Ground-state bootstrap of two coupled Kerr oscillators with one- and two-photon driving

Bosonic modes a and b have, with no cut-off on the number of quanta,
  H = a†²a² − a†a − 0.25(a†² + a²) + b†²b² + b†b − 0.25(b† + b) − 0.5(a†b + b†a) + 0.25(a†²b² + b†²a²).
Bound its lowest eigenvalue E₀ on both sides.

Bounds, including derived ones, are rounded outwards (lower ones down, upper ones up). Widths and growth factors come from the printed numbers.

Means are taken in a ground state, averaged over complex conjugation, so they are real. The equations of motion are
  [a, H] = 2a†a² + 0.5a†b² − 0.5a† − a − 0.5b
  [b, H] = 0.5b†a² + 2b†b² − 0.5a + b − 0.25
Stationarity, ⟨[O, H]⟩ = 0, gives
  O = a: 2⟨a†a²⟩ + 0.5⟨b†²a⟩ − 1.5⟨a⟩ − 0.5⟨b⟩ = 0
  O = b: 0.5⟨b†a²⟩ + 2⟨b†b²⟩ − 0.5⟨a⟩ + ⟨b⟩ − 0.25 = 0
  O = a²: 4⟨a†a³⟩ + ⟨a†ab²⟩ − ⟨a†a⟩ − ⟨ab⟩ + 0.5⟨b²⟩ − 0.5 = 0
  O = a†b: −1.5⟨a†b†a²⟩ + 1.5⟨b†²ab⟩ − 0.5⟨a†a⟩ + 0.5⟨ab⟩ + 2⟨b†a⟩ + 0.5⟨b†b⟩ − 0.25⟨a⟩ = 0
  O = ab: 0.5⟨b†a³⟩ + 2⟨a†a²b⟩ + 2⟨b†ab²⟩ + 0.5⟨b†³a⟩ − 0.5⟨a²⟩ − 0.5⟨b†a⟩ − 0.5⟨b²⟩ − 0.25⟨a⟩ = 0
No operator lowers the ground energy, so ⟨O†[H, O]⟩ ≥ 0:
  O = a: −2⟨a†²a²⟩ − 0.5⟨b†²a²⟩ + 0.5⟨a²⟩ + ⟨a†a⟩ + 0.5⟨b†a⟩ ≥ 0
  O = a†: 2⟨a†²a²⟩ + 0.5⟨b†²a²⟩ − 0.5⟨a²⟩ + 3⟨a†a⟩ − 0.5⟨b†a⟩ − 1 ≥ 0
  O = b: −0.5⟨b†²a²⟩ − 2⟨b†²b²⟩ + 0.5⟨b†a⟩ − ⟨b†b⟩ + 0.25⟨b⟩ ≥ 0
  O = b†: 0.5⟨b†²a²⟩ + 2⟨b†²b²⟩ − 0.5⟨b†a⟩ + 5⟨b†b⟩ − 0.25⟨b⟩ + 1 ≥ 0
  O = a†a: −⟨b†²a²⟩ + ⟨a²⟩ + 0.5⟨b†a⟩ ≥ 0
  O = a†b: −0.5⟨a†b†²a³⟩ + 2⟨a†²b†a²b⟩ + 0.5⟨b†³a²b⟩ − 2⟨a†b†²ab²⟩ + 0.5⟨a†b†a²⟩ − 0.5⟨b†a²b⟩ − 0.5⟨b†²a²⟩ + 2⟨a†b†ab⟩ − 0.5⟨b†²ab⟩ − 2⟨b†²b²⟩ + 0.25⟨a†ab⟩ + 0.5⟨b†a⟩ − 2⟨b†b⟩ + 0.25⟨b⟩ ≥ 0

For a short certificate, H equals −1.67 + v†Gv, where the positive pivots of G's Gaussian elimination show that it is a sum of squares:
  v = (b², a², a†a, b, a, b†, a†, 1), G = [1, 0.25, 0, 0, 0, 0, 0, −0.131; 0.25, 0.295, 0, 0, −0.0132, 0, 0, −0.208; 0, 0, 0.705, −0.048, 0.103, 0.048, −0.0898, −0.995; 0, 0, −0.048, 0.9758, −0.501, 0.131, 0.061, −0.152; 0, −0.0132, 0.103, −0.501, 0.2688, −0.061, −0.042, −0.025; 0, 0, 0.048, 0.131, −0.061, 0.0242, 0.001, −0.098; 0, 0, −0.0898, 0.061, −0.042, 0.001, 0.0162, 0.1148; −0.131, −0.208, −0.995, −0.152, −0.025, −0.098, 0.1148, 1.6296], pivots ≈ 1.0, 0.23, 0.71, 0.97, 0.0021, 0.0024, 0.0011, 0.026
So E₀ ≥ −1.67.

By themselves, squares O†O with O above degree 2 add nothing, since their leading terms can't cancel. They count in the rows that impose both ⟨O†O⟩ ≥ 0 and ⟨O†[H, O]⟩ ≥ 0. The table has the least and greatest ⟨H⟩ that the constraints allow, for all O up to a degree, from exactly checked semidefinite duals. The width between them is relative to 0.466, the best upper bound's gain over the best coherent state, whose energy is about −0.869.

constraints | free moments | lower | upper | width | seconds
squares only | 37 | −1.379 | none | — | 0.03
both, degree 2 | 56 | −1.370 | −0.278 | 2.3 | 0.1
both, degree 3 | 129 | −1.33498 | −1.301 | 0.073 | 2
both, degree 4 | 241 | −1.334663454 | −1.334663453 | 2.1×10⁻⁹ | 25

A trial state with 30 oscillator states a mode gives E₀ ≤ −1.334663453. With constraints left out at degree 3, each bound's distance from the opposite end of the best interval, [−1.334663454, −1.334663453], grows by the factor in brackets:

restriction | lower | upper
O above degree 2 only annihilates | −1.349 (×45) | −0.586 (×22)
O above degree 2 has at most one creation operator | −1.3408 (×19) | −1.041 (×8.7)
no O above degree 2 mixes modes | −1.348 (×42) | −0.908 (×13)
⟨O†[H, O]⟩ ≥ 0 only to degree 2, stationarity kept | −1.33509 (×1.3) | −1.153 (×5.4)
⟨O†O⟩ only to degree 2 | −1.355 (×64) | −0.962 (×11)

With ⟨H⟩ at most the trial state's energy, the constraints bound other means, beside uncertified values.

mean of | certified at degree 3 | an optimum with squares only
a†a | [1.0666, 1.0682] | 1.20
b†b | [0.1888, 0.1903] | 0.21
a†²a² | [0.3108, 0.3143] | 0.46
a† + a | [1.180, 1.194] | 1.09
a†² + a² | [0.9397, 0.9431] | 1.07
a†b + b†a | [0.7276, 0.7318] | 0.83
a†b† + ab | [0.4950, 0.4993] | 0.53
a†b†ab | [0.1641, 0.1657] | 0.19

The best coherent state, rounded to a = 0.9 and b = 0.4, gives E₀ ≤ −0.868. On the Fock states |0, 1⟩, |1, 0⟩, |1, 1⟩, |2, 0⟩, |3, 0⟩,
  H = [1, −0.5, 0, 0, 0; −0.5, −1, −0.25, 0, −0.25√6; 0, −0.25, 0, −0.5√2, 0; 0, 0, −0.5√2, 0, 0; 0, −0.25√6, 0, 0, 3],
and the vector (0.22, 1, 0.29, 0.16, 0.14) gives E₀ ≤ −1.269. The ratio ⟨a†²a²⟩/⟨a†a⟩² is in [0.2723, 0.2763], so the number distribution is narrower than Poisson's. The covariance of a†a and b†b is negative, in [−0.0392, −0.0356].